First stop band of a dielectric stack of five layers

An infinite stack of period 1 has thicknesses d = 0.2, 0.3, 0.2, 0.15 and 0.15 and permittivities ε = 6, 16, 3, 16 and 5. Let ν be the period over the vacuum wavelength, and λ = (2πν)². At normal incidence −(p u′)′ = λ w u, with p = 1 and w = ε. Bound the edges ν₁ and ν₂ of the first gap.

Bounds are rounded outwards (lower ones down, upper ones up). Percentages come from the printed numbers, and those after “at least” are rounded down.

The edges are the two lowest antiperiodic eigenvalues λⱼ = 1/xⱼ, and by Hadamard's theorem the period's transfer matrix has (2 + tr T)/4 = Π(1 − λxⱼ). A layer with r = d/p, m = wd and φ² = λrm multiplies (u, pu′) by [[cos φ, r sin φ/φ], [−λm sin φ/φ, cos φ]]. The running product T is a power series with exact rational coefficients, shown here cut short and rounded:

through layer | r | m | T₁₁ | T₁₂ | T₂₁ | T₂₂
1 | 0.2 | 1.2 | 1 − 0.12λ + 0.0024λ² | 0.2 − 0.008λ | −1.2λ + 0.048λ² | 1 − 0.12λ + 0.0024λ²
2 | 0.3 | 4.8 | 1 − 1.2λ + 0.276λ² | 0.5 − 0.26λ | −6λ + 2.64λ² | 1 − 1.8λ + 0.444λ²
3 | 0.2 | 0.6 | 1 − 2.46λ + 0.9006λ² | 0.7 − 0.654λ | −6.6λ + 3.732λ² | 1 − 2.16λ + 0.7146λ²
4 | 0.15 | 2.4 | 1 − 3.63λ + 1.968λ² | 0.85 − 1.113λ | −9λ + 10.968λ² | 1 − 4.02λ + 2.7792λ²
5 | 0.15 | 0.75 | 1 − 5.0363λ + 3.8432λ² | 1 − 1.7666λ | −9.75λ + 14.211λ² | 1 − 4.7138λ + 3.8526λ²

The full, unrounded product has
(2 + tr T)/4 ≈ 1 − 2.4375 λ + 1.923946 λ² − 0.5860137 λ³ + 0.09405329 λ⁴ − 0.009316804 λ⁵ + …

The xⱼ are the Green's operator's eigenvalues, all positive, and Newton's identities give its traces sₙ = Σ xⱼⁿ:
s₁ = Σr Σm/4 = 1×9.75/4 = 2.4375
s₂ ≈ 2.4375 s₁ − 1.923946 × 2 ≈ 2.093514
s₃ ≈ 2.4375 s₂ − 1.923946 s₁ + 0.5860137 × 3 ≈ 2.171363
s₄ ≈ 2.4375 s₃ − 1.923946 s₂ + 0.5860137 s₁ − 0.09405329 × 4 ≈ 2.317085
s₅ ≈ 2.4375 s₄ − 1.923946 s₃ + 0.5860137 s₂ − 0.09405329 s₁ + 0.009316804 × 5 ≈ 2.514467

Since x₁ ≤ s₁, ν₁ ≥ 0.101 (Lyapunov, Krein). The ratio sₙ/sₙ₋₁ bounds x₁ from below, being a weighted mean of the xⱼ. Likewise the roots of (s₃ − xs₂)(s₅ − xs₄) = (s₄ − xs₃)² are Ritz values, and bound x₁ and x₂ from below. From these s₂ to s₅, x² − 1.71164x + 0.668499 ≈ 0, so x₁ ≥ 1.1086 and x₂ ≥ 0.602. Each leaves less of s₅ for the other: x₁⁵ + x₂⁵ ≤ s₅, with x₂ ≤ x₁, gives x₁ ≤ 1.1949 and x₂ ≤ 0.966. The exact traces confirm all four. Without rounding, in terms of ν = 1/(2π√x), and ending at other traces, against a true gap of about 0.023795 (uncertified, from the roots of 2 + tr T):

last trace | ν₁ | ν₂ | share of the gap proved
1 | ≥ 0.101 | ≥ 0.144 | none
2 | [0.132, 0.172] | ≥ 0.157 | none
3 | [0.139, 0.157] | ≥ 0.157 | none
4 | [0.143, 0.154] | [0.159, 0.427] | 21.0%
5 | [0.1456, 0.1512] | [0.161, 0.205] | 41.2%
6 | [0.1476, 0.1488] | [0.1684, 0.1757] | 82.4%
7 | [0.14806, 0.14819] | [0.1713, 0.1724] | 97.1%
8 | [0.148111, 0.148124] | [0.17183, 0.17198] | 99.6%
9 | [0.1481162, 0.1481175] | [0.171901, 0.171921] | 99.95%

Nine traces take 24 ms and forbid 0.1481175 < ν < 0.171901, a band 15% as wide as its central frequency. By their upper bounds, the two edges supply at least 47% and 35% of s₁, and 70% and 28% of s₃. The travel time is Σ√(rm) ≈ 0.490 + 1.20 + 0.346 + 0.600 + 0.335, so Bragg's condition gives ν ≈ 0.168, inside the gap.